7 repelling beads joined by 10 springs

Classical beads a to g move in three dimensions. Each of the springs ab, af, ag, bc, bf, bg, cd, ce, de, fg has the energy r²/2, and each of the 21 pairs of beads adds 1/r², r being their distance. Springs can cross. Enclose the lowest energy E₀.

Bounds are rounded outwards (lower ones down, upper ones up), the best c down, and energies in other dimensions up. Unless stated otherwise, gaps come from the printed bounds.

For any w > 0, 1/r² ≥ m(w) − wr²/2 with m = √(2w), and equality at w = 2/r⁴. Giving each pair a weight w leaves Σ m(w) plus a quadratic form in the positions, with the matrix Ω = L − L(w), where L is the springs' graph Laplacian and L(w) that of the weights. So Ω ⪰ 0 proves E₀ ≥ Σ m(w).

Equal weights. The degrees are 3, 4, 3, 2, 2, 3, 3, and det(λ − L) = λ(λ − 3)(λ − 4)²(λ³ − 9λ² + 21λ − 7). Its lowest nonzero root, 0.3983, must cover the eigenvalue 7w of L(w), so w = 0.0569 and E₀ ≥ 7.08.

Paths. There are 10, 5, 6 pairs at graph distances D = 1, 2, 3. Try w = c/D⁴. By Cauchy–Schwarz a pair's r² is at most D times the sum of r² along a shortest path, so it loads each spring there by c/D³, shared equally among such paths. The loads, divided by c, are
bc: 1 + 5/8 + 6/27 = 1.8472
cd ce: 1 + 1/8 + 3/27 = 1.2361
ab bf bg: 1 + 1/8 + 2/27 = 1.1991
af ag de fg: 1
Loads up to 1 keep Ω ⪰ 0, so c ≈ 0.5414. The unrounded c gives m ≈ 1.0405, 0.2601, 0.1156 and E₀ ≥ 12.39. Testing Ω directly allows c = 0.6667, for 13.76.

Free weights. E is convex in the Gram matrix of the beads, so its minimum in 6 dimensions is easy to find, and its unrounded distances give the best w, here rounded down.
pairs | D | r | w | m | r in 3D
ab bf bg | 1 | 1.249 | 0.82 | 1.2806 | 1.25
af ag fg | 1 | 1.178 | 1.03 | 1.4353 | 1.18
bc | 1 | 1.444 | 0.46 | 0.9592 | 1.44
cd ce | 1 | 1.257 | 0.8 | 1.2649 | 1.26
de | 1 | 1.171 | 1.06 | 1.4560 | 1.17
ac cf cg | 2 | 2.583 | 0.0449 | 0.2997 | 2.58
bd be | 2 | 2.622 | 0.0422 | 0.2905 | 2.62
ad ae df dg ef eg | 3 | 3.714 | 0.0105 | 0.1449 | 3.61–3.82
Ω has the diagonal 0.054, 0.996, 0.805, 0.066, 0.066, 0.054, 0.054, and exact elimination finds only the positive pivots 0.05, 0.397, 0.383, 0.003, 0.0005, 0.01. So E₀ ≥ 15.442. Weights of 14 digits (<0.01 s) give 15.46487, and with the best of 150 descents in 3D,
15.46487 ≤ E₀ ≤ 15.46561.

Relative to the upper bound, the gap is 54% with equal weights, 20% with paths, 11% with the best c and 0.0048% with free weights. The relaxed optimum spans 4 dimensions (numerically), with Σx² = 16.8, 0.694, 0.694, 0.686 along its principal axes. The trial has Σx² = 16.8, 1.38, 0.694. Of the gap, from unrounded values, under 0.1% is the quadratic form Ω, and the tangents lose over 99.9%, led by the row of ad (99.9%). The best energies found in 1D (19.6966) and in 2D (15.9364) obey the same bound.